Five particles with a logarithmic potential in one dimension: the lowest level of each permutation symmetry

Five particles of equal mass move in the one-dimensional continuum at zero total momentum, with H = Σpᵢ²/2m + Σv(rᵢⱼ) over 10 pairs and v(r) = ln r. Units are ħ = m = 1. Functions of their positions are sorted by Young diagrams, from the symmetric [5] to the antisymmetric [1,1,1,1,1]. Bound the bottom E of the spectrum for each diagram. Which orderings follow?

Bounds and ranges are rounded outwards (lower ends down, upper ends up). Gaps come from the printed numbers.

Pairs. At zero total momentum H is the sum over pairs of ap² + v with a = 2/5 (Hall–Post), so an even pair is above that operator's lowest even level, and an odd pair above its lowest odd one. These are at least −0.9880 and 0.5861. On average, even pairs outnumber odd ones by the diagram's content, Σ(column − row).
Stars. H is also half the sum, over each choice of a central particle, of the others moving independently around it in ap² + v with a = 1/4 (Lévy-Leblond). They must fill its levels as if each column of the diagram were one kind of fermion. Let Fₙ be the sum of the lowest n, and F′ₙ the same for particles that must vanish at the centre, which see each odd level twice. A column of length n then contributes [(5 − n)Fₙ + nF′ₙ₋₁]/2. The lowest states are at or above −1.2230, 0.3511, 0.7649, 1.1542 and 1.3692.
diagram | content | even, odd pairs | pairs: E ≥ | star sum | stars: E ≥
[5] | 10 | 10, 0 | −9.880 | 10 F₁ | −12.230
[4,1] | 5 | 7.5, 2.5 | −5.945 | 1.5 F₂ + F′₁ + 6 F₁ | −8.295
[3,2] | 2 | 6, 4 | −3.584 | 3 F₂ + 2 F′₁ + 2 F₁ | −4.360
[3,1,1] | 0 | 5, 5 | −2.010 | F₃ + 1.5 F′₂ + 4 F₁ | −3.946
[2,2,1] | −2 | 4, 6 | −0.436 | F₃ + 1.5 F′₂ + 1.5 F₂ + F′₁ | −0.011
[2,1,1,1] | −5 | 2.5, 7.5 | 1.925 | 0.5 F₄ + 2 F′₃ + 2 F₁ | 1.790
[1,1,1,1,1] | −10 | 0, 10 | 5.861 | 2.5 F′₄ | 7.526
Stars beat pairs for [2,2,1] and [1,1,1,1,1].

Upper bounds come from one determinant for each column, a product that has exactly that symmetry because the columns fill nested sets of oscillator orbitals, the lowest being exp(−r²/2s). With Q quanta, their internal kinetic energy is (Q + 2)/2s, and their potential energy is a sum of Talmi integrals Iₖ, the means of v in the densities r²ᵏ exp(−r²/2s). As v is concave in r², any tangent α + λr² lies above it, and that solvable problem bounds E from the same side (envelope theory). The gap to the best lower bound is relative to the trial state's kinetic energy.
diagram | Q | ⟨V⟩ | s | E ≤ | envelope: E ≤ | gap
[5] | 0 | 10I₀ | 0.2 | −9.399 | −3.047 | 9.6%
[4,1] | 1 | (15/2)I₀ + (5/2)I₁ | 0.3 | −4.871 | 1.008 | 21%
[3,2] | 2 | (23/4)I₀ + (7/2)I₁ + (3/4)I₂ | 0.4 | −1.433 | 3.885 | 43%
[3,1,1] | 3 | (19/4)I₀ + (39/8)I₁ − (3/2)I₂ + (15/8)I₃ | 0.5 | 0.933 | 6.116 | 59%
[2,2,1] | 4 | (57/16)I₀ + (91/16)I₁ − (33/16)I₂ + (45/16)I₃ | 0.6 | 3.345 | 7.939 | 67%
[2,1,1,1] | 6 | (35/16)I₀ + (535/64)I₁ − (75/8)I₂ + (475/32)I₃ − (175/16)I₄ + (315/64)I₅ | 0.8 | 6.616 | 10.816 | 94%
[1,1,1,1,1] | 10 | a sum up to I₇ | 1.2 | 11.685 | 14.871 | 83%

What follows. The bounds order 18 of the 21 pairs of diagrams, through chains of these steps: [5] is below [4,1]; [4,1] is below [3,2] and [3,1,1]; [3,2] is below [2,2,1] and [2,1,1,1]; [3,1,1] is below [2,1,1,1]; [2,2,1] and [2,1,1,1] are below [1,1,1,1,1]. The step from [5] to [4,1] costs between 3.4 and 5.1.